A parabolic quantum dot with Dresselhaus coupling in a magnetic field

An electron in the continuum plane has H = ½π² + 4.5r² + 1.25(σ_xπ_x − σ_yπ_y), with π = p + 1.25(−y, x) for a field B = 2.5, Pauli matrices σ and ħ = m = e = 1. Enclose E, the second level with J = L_z − σ_z/2 = 1/2.

Bounds, including intermediate ones, are rounded outwards (lower ones down, upper ones up). Relative gaps and percentages come from the printed numbers.

The Fock–Darwin frequencies are Ω = √(9 + 1.5625) = 3.25 and Ω ± B/2 = 4.5 and 2. With n₊ and n₋ circular quanta, L_z = n₊ − n₋ and the energy is 3.25 + 4.5n₊ + 2n₋. The coupling raises n₊ while turning ↓ to ↑, with the squared element (1.25·4.5)²(n₊ + 1)/3.25 = (2025/208)(n₊ + 1), and raises n₋ while turning ↑ to ↓, with (25/13)(n₋ + 1). The sector is a chain with energies aᵢ and bonds bᵢ from i to i + 1:
i | n₊, n₋, spin | aᵢ | bᵢ²
0 | 0, 0, ↓ | 3.25 | 2025/208
1 | 1, 0, ↑ | 7.75 | 25/13
2 | 1, 1, ↓ | 9.75 | 2025/104
3 | 2, 1, ↑ | 14.25 | 50/13
4 | 2, 2, ↓ | 16.25 | 6075/208
5 | 3, 2, ↑ | 20.75 | 75/13
6 | 3, 3, ↓ | 22.75 | 2025/52
7 | 4, 3, ↑ | 27.25 | 100/13
8 | 4, 4, ↓ | 29.25 | 10125/208
9 | 5, 4, ↑ | 33.75 | 125/13

Cutting the chain gives upper bounds. For lower bounds, Cauchy–Schwarz trades each bond b of the tail for shifts −w and −b²/w of its two sites. If the tail then stays above ε, there are at most as many levels below ε as negative pivots dᵢ = aᵢ − ε − bᵢ²/dᵢ₊₁.

Keep 4 sites, with w alternating between 0.53 and 2.2 from b₃ on. Site 4 becomes 16.25 − 2.2 − (50/13)/0.53 ≥ 6.79, and site 5 becomes 20.75 − 0.53 − (6075/208)/2.2 ≥ 6.94. Every two sites these rise by 2.9 and 2.1. At ε = 6.56:
  d₃ = 7.69 − 0.53 ≈ 7.16
  d₂ = 3.19 − (2025/104)/7.16 ≈ 0.47057
  d₁ = 1.19 − (25/13)/0.47057 ≈ −2.897
  d₀ = −3.31 + (2025/208)/2.897 ≈ 0.051
With one negative pivot, E ≥ 6.56. The plain cut at ε = 6.69 has
  d₃ = 7.56
  d₂ = 3.06 − (2025/104)/7.56 ≈ 0.48445
  d₁ = 1.06 − (25/13)/0.48445 ≈ −2.9096
  d₀ = −3.44 + (2025/208)/2.9096 ≈ −0.094
With two negative pivots, E ≤ 6.69.

Keep 8 sites, with w alternating between 0.38 and 1.9 from b₇ on. Site 8 becomes 29.25 − 1.9 − (100/13)/0.38 ≥ 7.1070850, and site 9 becomes 33.75 − 0.38 − (10125/208)/1.9 ≥ 7.7500607. Every two sites these rise by 1.4 and 1.4. At ε = 6.5682722:
  d₇ = 20.6817278 − 0.38 ≈ 20.3017278
  d₆ = 16.1817278 − (2025/52)/20.3017278 ≈ 14.26355078
  d₅ = 14.1817278 − (75/13)/14.26355078 ≈ 13.777254127
  d₄ = 9.6817278 − (6075/208)/13.777254127 ≈ 7.561803866
  d₃ = 7.6817278 − (50/13)/7.561803866 ≈ 7.1730986535
  d₂ = 3.1817278 − (2025/104)/7.1730986535 ≈ 0.4672588115
  d₁ = 1.1817278 − (25/13)/0.4672588115 ≈ −2.93392904
  d₀ = −3.3182722 + (2025/208)/2.93392904 ≈ 0.00000060
With one negative pivot, E ≥ 6.5682722. The plain cut at ε = 6.5682747 has
  d₇ = 20.6817253
  d₆ = 16.1817253 − (2025/52)/20.681725 ≈ 14.298792
  d₅ = 14.1817253 − (75/13)/14.298792 ≈ 13.7782485
  d₄ = 9.6817253 − (6075/208)/13.7782485 ≈ 7.56195436
  d₃ = 7.6817253 − (50/13)/7.56195436 ≈ 7.173106276
  d₂ = 3.1817253 − (2025/104)/7.173106276 ≈ 0.467259196
  d₁ = 1.1817253 − (25/13)/0.467259196 ≈ −2.93392815
  d₀ = −3.3182747 + (2025/208)/2.93392815 ≈ −0.00000090
With two negative pivots, E ≤ 6.5682747.

In exact arithmetic, with gaps relative to the oscillator energy 3.25:
sites | first w | lower | upper | relative gap | seconds
2 | 2 | 5.7 | 9.4 | 1.1 | 0.04
3 | 2.8 | 6.4 | 8.4 | 0.62 | 0.04
4 | 0.53 | 6.56 | 6.69 | 0.040 | 0.04
5 | 2.2 | 6.566 | 6.595 | 0.0089 | 0.04
6 | 0.41 | 6.56825 | 6.56922 | 3.0e-4 | 0.04
8 | 0.38 | 6.5682722 | 6.5682747 | 7.7e-7 | 0.04
10 | 0.36 | 6.5682723105 | 6.5682723133 | 8.6e-10 | 0.04

The eigenstate's weights on sites 0 to 7 are about 0.0619, 0.0700, 0.6166, 0.2333, 0.0157, 0.0024, 6.8e-5 and 6.5e-6 (uncertified). The unrounded weights of all sites give ⟨σ_z⟩ ≈ −0.388. Second-order perturbation theory from site 1 gives 7.75 + (2025/208)/4.5 − (25/13)/2 ≈ 8.952, which is above the best upper bound by 73% of 3.25.

The lowest level at six values of J:
J | without the coupling | lower | upper
3/2 | 7.75 | 4.97161 | 4.97162
1/2 | 3.25 | 1.59069 | 1.59070
−1/2 | 3.25 | 2.14507 | 2.14508
−3/2 | 5.25 | 3.60752 | 3.60753
−5/2 | 7.25 | 5.18965 | 5.18966
−7/2 | 9.25 | 6.83474 | 6.83475
Of these, J = 1/2 is the lowest. Any other J has n₊ ≥ 2 or n₋ ≥ 4, so its quanta carry at least 8. Completing squares with a share 0.5 of that energy absorbs the coupling, and leaves at least 3.25 + 0.5·8 + min(−(225/104)/0.5, −(25/26)/0.5) ≥ 2.923, so J = 1/2 is the ground state.